Two spin-½ fermions in a double well, in one dimension

Two spin-½ fermions (ħ = m = 1) move in the continuum on the whole line, in the potential v(x) = −5/cosh²((x + 1)/0.75) − 4.5/cosh²((x − 1)/0.75). They have the softened dipolar repulsion w(r) = 2/(r² + 1)^(3/2). E is the lowest singlet, and E′ the lowest triplet.

Bounds, including those on v and orbital energies, are rounded outwards (lower ones down, upper ones up). Tabulated gaps come from the printed numbers.

Cutting the line at ±5 with Neumann conditions can only lower E, and v ≥ −0.001 outside. With one or two particles out there, their repulsion dropped and the rest bounded as below, the energy is at least −3.538 − 0.001 = −3.539 or −2 × 0.001 = −0.002. So a lower bound for |x| < 5 holds on the whole line, up to −3.539.

Inside the cuts, orbitals 1 to 3 have energies of at least −3.538, −2.996, −1.133. Dropping w gives E ≥ −2 × 3.538 = −7.076.

A preliminary trial state gives E ≤ −6.36. Bazley's inequality w ≥ P[P(w + c)⁻¹P]⁻¹P − c holds for any projection P and shift c > 0. If P keeps the orbital products with energy under the cutoff −6.36 + c, all others stay at or above −6.36, and a finite matrix gives the bound. For the orbitals (1,1) alone, ⟨w⟩ ≈ 1.147 would become 1/0.9374 − 0.3 ≈ 0.767 at c = 0.3. The cutoff −6.06 keeps (1,1) and (1,2), where 1/(w + 0.3) ≈ [[0.937, −0.386], [−0.386, 1.206]]. From unrounded entries and orbital energies, H becomes [[−6.146, 0.393], [0.393, −5.878]], which gives −6.428. The best trial state's main configurations in the first eight orbitals have these uncertified weights.
orbitals | energy | in that matrix's lowest state | in the best trial state
(1,1) | −2 × 3.538 = −7.076 | 0.6612 | 0.5757
(1,2) | −3.538 − 2.996 = −6.534 | 0.3388 | 0.3081
(2,2) | −2 × 2.996 = −5.992 | left out | 0.1047
(1,3) | −3.538 − 1.133 = −4.671 | left out | 0.0099
(2,3) | −2.996 − 1.133 = −4.129 | left out | 0.0009
(3,3) | −2 × 1.133 = −2.266 | left out | 0.0005
all others | – | under 0.0005 | 0.0002

Rayleigh–Ritz with walls at ±5 gives upper bounds, and gaps are relative to w's effect, 0.711.
c | cutoff | Neumann states | lower | upper | gap | time
0.3 | −6.06 | 2 | −6.43 | −6.17 | 37% | 30 ms
3 | −3.36 | 7 | −6.3665 | −6.3618 | 0.66% | 40 ms
5 | −1.36 | 18 | −6.36536 | −6.36460 | 0.11% | 40 ms
10 | 3.64 | 61 | −6.365169 | −6.365095 | 0.010% | 40 ms
30 | 23.64 | 231 | −6.3651520 | −6.3651501 | 0.00027% | 90 ms
So −6.3651520 ≤ E ≤ −6.3651501. Even without w, the enclosures of the orbital energies would leave a gap of 8.9×10⁻⁷. Removing one particle leaves one particle in [−3.53728, −3.53727], costing 2.8278701 to 2.8278820.

The same method encloses the other state.
state | bound without w (inside the cuts) | main orbitals and weight | lower | upper | minus E
lowest triplet | −6.534 | (1,2), 99% | −6.2579135 | −6.2579115 | [0.1072366, 0.1072405]

Other repulsions give:
w | E | E′ − E
0.2/(r² + 1)^(3/2) | [−6.96398, −6.96397] | [0.46063, 0.46065]
0.5/(r² + 1)^(3/2) | [−6.81568, −6.81567] | [0.35558, 0.35560]
1/(r² + 1)^(3/2) | [−6.61948, −6.61947] | [0.22924, 0.22926]
3/(r² + 1)^(3/2) | [−6.19270, −6.19269] | [0.05864, 0.05866]